Foreseeing from small pieces where a 2-RDM bound needs help: 8 electrons in 7 orbitals of the singlet C[C]O

The singlet C₂H₄O (SMILES C[C]O, with its heavy atoms numbered from the left). Bond lengths in Å: C2–O 1.28; C1–H4 1.09. We keep 8 electrons in 7 localized RHF/cc-pVDZ orbitals, and freeze the other 16. Filled in the mean field: 1 = σ(C2–O), 2 = σ(C1–H4), 3 = π(C2–O), 4 = sp(C2). Empty: 5 = π*(C2–O), 6 = σ*(C1–H4), 7 = σ*(C2–O).

H = Σ h_pq E_pq + ½ Σ (pq|rs)(E_pq E_rs − δ_qr E_ps), where E_pq = a_p†a_q + b_p†b_q, and a and b annihilate up and down electrons. Our bounds are for this finite model, defined by these rounded integrals, with h_pq = h_qp, (pq|rs) = (qp|rs) = (rs|pq) and all others zero. Repulsion integrals under 10 were replaced by their mean field. All energies are in millihartree.
h11 = −4621, h22 = −2712, h33 = −3594, h44 = −3085, h55 = −3108, h66 = −1830, h77 = −3091, h12 = 21, h14 = −131, h16 = −12, h17 = 144, h23 = −44, h24 = −3, h25 = −101, h26 = −156, h27 = 9, h35 = 61, h36 = 45, h45 = −23, h47 = −130, h56 = −68, h67 = 31
(11|11) = 907, (11|22) = 225, (11|33) = 666, (11|44) = 431, (11|55) = 525, (11|66) = 224, (11|77) = 737, (22|22) = 680, (22|33) = 200, (22|44) = 253, (22|55) = 274, (22|66) = 626, (22|77) = 247, (33|33) = 683, (33|44) = 336, (33|55) = 440, (33|66) = 199, (33|77) = 563, (44|44) = 636, (44|55) = 523, (44|66) = 246, (44|77) = 492, (55|55) = 583, (55|66) = 267, (55|77) = 552, (66|66) = 629, (66|77) = 243, (77|77) = 690
(13|13) = 77, (14|14) = 15, (15|15) = 19, (17|17) = 169, (25|25) = 11, (26|26) = 151, (35|35) = 86, (37|37) = 28, (45|45) = 68, (47|47) = 42, (57|57) = 40
(11|16) = 12, (11|17) = −106, (11|23) = 10, (11|25) = 26, (11|26) = 30, (11|27) = −12, (11|35) = −59, (11|36) = −15, (11|47) = 57, (22|17) = 26, (22|23) = −16, (22|24) = −10, (22|25) = −49, (22|27) = 16, (22|35) = 28, (22|45) = 12, (22|47) = −20, (33|17) = −129, (33|25) = 19, (33|26) = 23, (33|35) = −121, (33|36) = −16, (33|47) = 43, (44|14) = 21, (44|17) = 81, (44|23) = 10, (44|25) = 29, (44|26) = 25, (44|35) = 70, (44|47) = −10, (55|14) = 12, (55|17) = 56, (55|23) = 12, (55|25) = 33, (55|26) = 35, (55|35) = 51, (66|17) = 24, (66|23) = −14, (66|25) = −43, (66|27) = 14, (66|35) = 26, (66|36) = 10, (66|47) = −19, (77|17) = −25, (77|23) = 10, (77|25) = 29, (77|26) = 32, (77|27) = −11, (77|35) = −14, (77|36) = −11, (77|47) = 29
(13|37) = −23, (13|45) = 21, (13|57) = 38, (14|17) = 18, (14|35) = 11, (14|47) = 16, (15|37) = 19, (15|45) = 15, (15|57) = 16, (17|35) = 92, (17|47) = −13, (26|56) = −19, (34|45) = 20, (35|47) = −10, (45|57) = 23

We want to raise a lower bound on the energy E of the lowest singlet. In a large molecule, trying every condition would be too slow. Can small pieces of it, as in the method of increments, tell us which to add? The variational 2-RDM (two-electron reduced density matrix) lower bound, or bootstrap, is a semidefinite program. Its unknowns are the one- and two-body moments (expectation values), and it minimizes ⟨H⟩ under conditions that the true state meets. The moments that it finds, the minimizer, need not be those of any state. They can be taken real, and averaged over spin rotations. We start with the sum rules ⟨N⟩ = 8, ⟨E_pq N⟩ = 8⟨E_pq⟩ and ⟨S²⟩ = 0, and with ⟨O†O⟩ ≥ 0 for every O that removes two electrons (the P condition), adds two (Q) or moves one (G). At each step we try several further conditions, and keep the cheapest that gains at least three quarters as much as the best.

For orbital 1, say, α1 = a1†a1, β1 = b1†b1, α1′ = 1 − α1, n1 = E11, m1 = 2 − n1, S1 is its spin, and s1 and d1 project on single and double occupation. A configuration lists the number of electrons in each orbital. The upper bound comes from a trial state, here the lowest singlet eigenvector, at −16910.902. Its main configurations, with their weights rounded down, are 2222000 95.9%, 2220200 1.1%, 2022020 0.77%, 1212101 0.62%, 2202200 0.51%, 2212100 0.35%. Numbers are computed in floating point unless they are called proved. Proved bounds are rounded outwards. Unproved energies and gains can be off by 1 in their last digit, as we round them so that they add up. Working uses the printed numbers, an expectation value given without working uses the unrounded moments, and a 0 may be a small number rounded.

We group each empty orbital with the filled one with which it has the largest exchange integral (pq|pq), which gives {1,7}, {2,6}, {3,5} and {4}. A piece is a few of these groups, with the other orbitals frozen at their mean-field occupations. P, Q and G are exact for two electrons or two holes, so the error starts with pairs of groups. We compare them with the lowest singlet of each such piece that has two to four empty orbitals.
piece | filled orbitals | largest integral that excites both | gap
{1,2,6,7} | σ(C2–O) and σ(C1–H4) | none | 0.036
{1,3,5,7} | σ(C2–O) and π(C2–O) | (17|35) = 92 | 0.339
{2,3,5,6} | σ(C1–H4) and π(C2–O) | none | 0.080
If these errors simply added, the whole bound's would be 0.455.

Step 1. P, Q and G give −16913.480, which leaves a gap of 2.578. We show a few of the moments, rounded, in units of 10⁻⁴. We mostly pick ones that differ a lot from the trial state's, or that a test below depends on.
moment | meaning | trial state | minimizer
d7 | σ*(C2–O) doubly occupied | 41 | 55
m2n5 | holes in σ(C1–H4) times electrons in π*(C2–O) | 10 | 124
m2n6 | holes in σ(C1–H4) times electrons in σ*(C1–H4) | 321 | 336
m4n6 | holes in sp(C2) times electrons in σ*(C1–H4) | 6 | 84
n5n6 | electrons in π*(C2–O) times electrons in σ*(C1–H4) | 9 | 157
S3·S7 | spin correlation of π(C2–O) and σ*(C2–O) | 12 | 22
E71² | a pair from σ(C2–O) to σ*(C2–O) | −1108 | −1217
Against the trial state, the minimizer changes the terms of H that move no electrons by +4.63. Among the others, it saves most on moving a pair from σ(C2–O) to σ*(C2–O) (−1.84), then a pair from sp(C2) to σ*(C2–O) (−1.05), then a pair from π(C2–O) to π*(C2–O) (−1.03).
With K = n5 + n6 + n7 electrons excited, ⟨K(K − 1)⟩/⟨K⟩ would be 1 for double excitations alone. It is 1.00 in the trial state and 1.64 in the minimizer, whose excitations come in larger bunches.

To find the numbered tests, we scan thousands of simple inequalities at the minimizer, and pick a few that it breaks, favouring short ones with a large estimated gain.

(1) W = 3 S1·S7 − 5 S3·S7 vanishes unless σ*(C2–O) has an unpaired electron. If only orbital 1 has one too, W ≥ −9/4, and if only 3 has, W ≥ −5/4. If both have, W is −½ in the quartet and −3 or 4 in the doublets. So W ≥ −3 s7.
⟨3 s7 + 3 S1·S7 − 5 S3·S7⟩ = 3(61) + 3(−40) − 5(22) = −47, which is impossible. The trial state gives 24.5.

(2) X = α2′ + α4′ − α6 takes integer values, so X(X − 1) ≥ 0.
⟨½X(X − 1)⟩ = ⟨α6 + α2′α4′ − α2′α6 − α4′α6⟩ = 88 + 10 − 84 − 21 = −7, which is impossible. The trial state gives 0.5.

Erdahl's T1 condition is ⟨O†O + OO†⟩ ≥ 0 for any sum O of products of three annihilators. The three-body terms cancel. T2 is like T1, but for products of a creator followed by two annihilators. Braces limit O to some orbitals. Doublet or quartet limits O to that spin. We can ask that a few orbitals have a positive reduced density matrix, with only the electron numbers and spins that the other orbitals can complete. Its higher moments are new unknowns, shared with any other condition on those orbitals.
A condition's cost is its number of Lagrange multipliers: one for an equation or inequality, and r(r + 1)/2 for each spin block with r rows, which makes 3724 for P, Q and G. Its gain is the rise in the bound when we add it and solve again. Its gain in its piece is defined in the same way, for the piece made of its own orbitals, with the conditions kept so far that lie there.
condition | cost | gain in its piece | gain
T1 on {2,3,5,6} | 220 | 0.079 | 0.082
quartet T2 on {1,2,6,7} | 300 | 0.017 | 0.024
quartet T2 on {1,3,5,7} | 300 | 0.168 | 0.294
quartet T2 on {2,3,5,6} | 300 | 0.079 | 0.357
density matrix of {1,2,6,7} | 902 | 0.036 | 0.229
density matrix of {1,3,5,7} | 902 | 0.339 | 0.914
We keep the density matrix of {1,3,5,7}, and the gap falls to 1.664.

Step 2. The unit is now 10⁻⁵.
moment | meaning | trial state | minimizer
m2n5 | holes in σ(C1–H4) times electrons in π*(C2–O) | 96 | 1080
m2n6 | holes in σ(C1–H4) times electrons in σ*(C1–H4) | 3213 | 3326
n5n6 | electrons in π*(C2–O) times electrons in σ*(C1–H4) | 90 | 1254
n6n7 | electrons in σ*(C1–H4) times electrons in σ*(C2–O) | 27 | 835
E71² | a pair from σ(C2–O) to σ*(C2–O) | −11078 | −11585
⟨K(K − 1)⟩/⟨K⟩ is 1.48, against 1.00 in the trial state.

The negative eigenvalues of the whole T1 matrix, over spin orbitals, add up to −6141 in those units, with most weight on products of the orbitals 457 (13%), 236 (10%), 126 (7%) and 357 (7%). Those of T2 add up to −27061, led by 5†26 (4%), 3†45 (3%), 7†26 (3%) and 1†45 (2%).

(3) X = α2′ + α7 − α6 takes integer values, so X(X − 1) ≥ 0.
⟨½X(X − 1)⟩ = ⟨α6 − α2′α6 + α2′α7 − α6α7⟩ = 867 − 831 + 140 − 221 = −45, which is impossible. The trial state gives 9.6.

(4) This tests the amplitude for moving an electron from π*(C2–O) to σ*(C1–H4) with the T2 operators u = a7†a2a6, v = b5†a2b7 and w = a7†a2a5, writing (u,v) for ⟨u†v + vu†⟩.
(u,u) = ⟨α2α6α7′ + α2′α6′α7⟩ = ⟨α6 − α2′α6 + α2′α7 − α6α7⟩ = 867 − 831 + 140 − 221 = −45, which is already impossible
(v,v) = ⟨α2β5′β7 + α2′β5β7′⟩ = ⟨β7 + α2′β5 − α2′β7 − β5β7⟩ = 829 + 259 − 145 − 168 = 775
(w,w) = ⟨α2α5α7′ + α2′α5′α7⟩ = ⟨α5 − α2′α5 + α2′α7 − α5α7⟩ = 2485 − 281 + 140 − 168 = 2176
(u,v) = ⟨a7†b7†b5a6⟩ = −2
(u,w) = ⟨a6†a5 − a6†a5α2′ − a6†a5α7⟩ = 268 − 41 − (−61) = 288
(v,w) = ⟨a7†b7†b5a5⟩ = 408
For O = 10u + v − w, (O,O) = 100(−45) + 775 + 2176 + 20(−2) − 20(288) − 2(408) = −8165, which is impossible. The trial state gives 895.

T2′ extends T2 by letting each of its two squares add its own single annihilators, on any of the same orbitals, to O.
condition | cost | gain in its piece | gain
T1 on {1,3,5,7} | 220 | 0.000 | 0.000
quartet T2 on {1,2,6,7} | 300 | 0.017 | 0.020
quartet T2 on {1,3,5,7} | 300 | 0.000 | 0.000
quartet T2 on {2,3,5,6} | 300 | 0.079 | 0.268
T1 on {1,2,4,6,7} | 875 | 0.018 | 0.116
density matrix of {2,3,5,6} | 902 | 0.080 | 0.582
quartet T2 on {1,2,4,6,7} | 1275 | 0.019 | 0.200
T2′ on {1,2,6,7} | 2928 | 0.036 | 0.142
The last addition has cut the gain of quartet T2 on {1,3,5,7} from 0.294 to 0.000. We keep the density matrix of {2,3,5,6}, and the gap falls to 1.082.

Step 3. The unit is now 10⁻⁴.
moment | meaning | trial state | minimizer
m1n6 | holes in σ(C2–O) times electrons in σ*(C1–H4) | 2 | 86
m4n6 | holes in sp(C2) times electrons in σ*(C1–H4) | 6 | 29
n6n7 | electrons in σ*(C1–H4) times electrons in σ*(C2–O) | 3 | 102
E53² | a pair from π(C2–O) to π*(C2–O) | −1426 | −1485
E71² | a pair from σ(C2–O) to σ*(C2–O) | −1108 | −1155
⟨K(K − 1)⟩/⟨K⟩ is 1.28, against 1.00 in the trial state.

(5) This tests the amplitude for moving an electron from σ(C2–O) to sp(C2) with the T1 operators u = a1a2a6 and v = a2a4a6.
(u,u) = ⟨α1α2α6 + α1′α2′α6′⟩ = ⟨α6 + α1′α2′ − α1′α6 − α2′α6⟩ = 86 + 17 − 23 − 82 = −2, which is already impossible
(v,v) = ⟨α2α4α6 + α2′α4′α6′⟩ = ⟨α6 + α2′α4′ − α2′α6 − α4′α6⟩ = 86 + 5 − 82 − 8 = 1
(u,v) = ⟨a4†a1α2′ − a4†a1α6⟩ = −4 − 1 = −5
For O = u + v, (O,O) = −2 + 1 + 2(−5) = −11, which is impossible. The trial state gives 1.3.

From here on, if no candidate gains much, we also try T2′ on one or two pieces of three groups, which we pick by an estimate on the whole molecule.
condition | cost | gain in its piece | gain
T1 on {1,3,5,7} | 220 | 0.000 | 0.000
quartet T2 on {2,3,5,6} | 300 | 0.000 | 0.000
T1 on {1,3,4,5,7} | 875 | 0.121 | 0.341
T1 on {2,3,4,5,6} | 875 | 0.004 | 0.038
T2′ on {1,2,6,7} | 2928 | 0.036 | 0.148
We keep T1 on {1,3,4,5,7}, and the gap falls to 0.741.

Step 4.
moment | meaning | trial state | minimizer
m1n6 | holes in σ(C2–O) times electrons in σ*(C1–H4) | 2 | 72
m2n7 | holes in σ(C1–H4) times electrons in σ*(C2–O) | 3 | 78
n6n7 | electrons in σ*(C1–H4) times electrons in σ*(C2–O) | 3 | 78
E53² | a pair from π(C2–O) to π*(C2–O) | −1426 | −1475
E71E53 | electrons from σ(C2–O) to σ*(C2–O) and from π(C2–O) to π*(C2–O) | −1490 | −1508
Against the trial state, the minimizer changes the terms of H that move no electrons by +2.33. Among the others, it saves most on moving a pair from π(C2–O) to π*(C2–O) (−0.42), then two electrons from σ(C2–O) and π(C2–O) to π*(C2–O) and σ*(C2–O) (−0.38), then a pair from σ(C2–O) to σ*(C2–O) (−0.36).
⟨K(K − 1)⟩/⟨K⟩ is 1.23, against 1.00 in the trial state.

The negative eigenvalues of T1 add up to −199, led by 156 (11%), 456 (8%), 126 (8%) and 157 (8%). Those of T2 add up to −1000, led by 6†26 (3%), 5†27 (3%), 7†56 (3%) and 7†17 (3%).

condition | cost | gain in its piece | gain
T2′ on {1,2,6,7} | 2928 | 0.036 | 0.055
T2′ on {1,3,5,7} | 2928 | 0.000 | 0.000
T2′ on {2,3,5,6} | 2928 | 0.000 | 0.000
quartet T2 on {1,2,3,5,6,7} | 4095 | 0.074 | 0.102
T2′ on {1,2,4,6,7} | 10455 | 0.037 | 0.107
T2′ on {1,3,4,5,7} | 10455 | 0.244 | 0.388
T2′ on {1,2,3,5,6,7} | 30201 | 0.139 | 0.228
We keep T2′ on {1,3,4,5,7}, and the gap falls to 0.353.

At four of the four steps, a condition with the largest gain in its piece also gained most in the whole. These four additions cost 13134. Leaving out each addition in turn would lose 0.047, 0.293, 0.000 and 0.388. So T1 on {1,3,4,5,7} could now be dropped. For comparison, P, Q and G would leave 0.831 with all of T1 at a cost of 6958, or 0.035 with all of T2′ at a cost of 74781.

For the conditions that we kept, the Lagrange multipliers write H as a constant plus terms with nonnegative expectation values (a sum-of-squares certificate, too long to print). Rounding them and the trial state, checking in exact arithmetic and rounding the result outwards proves −16911.256 ≤ E ≤ −16910.902.
Evaluating the certificate in the trial state shows where the remaining gap is, rounded so as to add up: 0.048 in P, 0.032 in Q, 0.169 in G, 0.010 in the density matrix of {1,3,5,7}, 0.030 in the density matrix of {2,3,5,6} and 0.064 in T2′ on {1,3,4,5,7}. The other condition has under 0.001.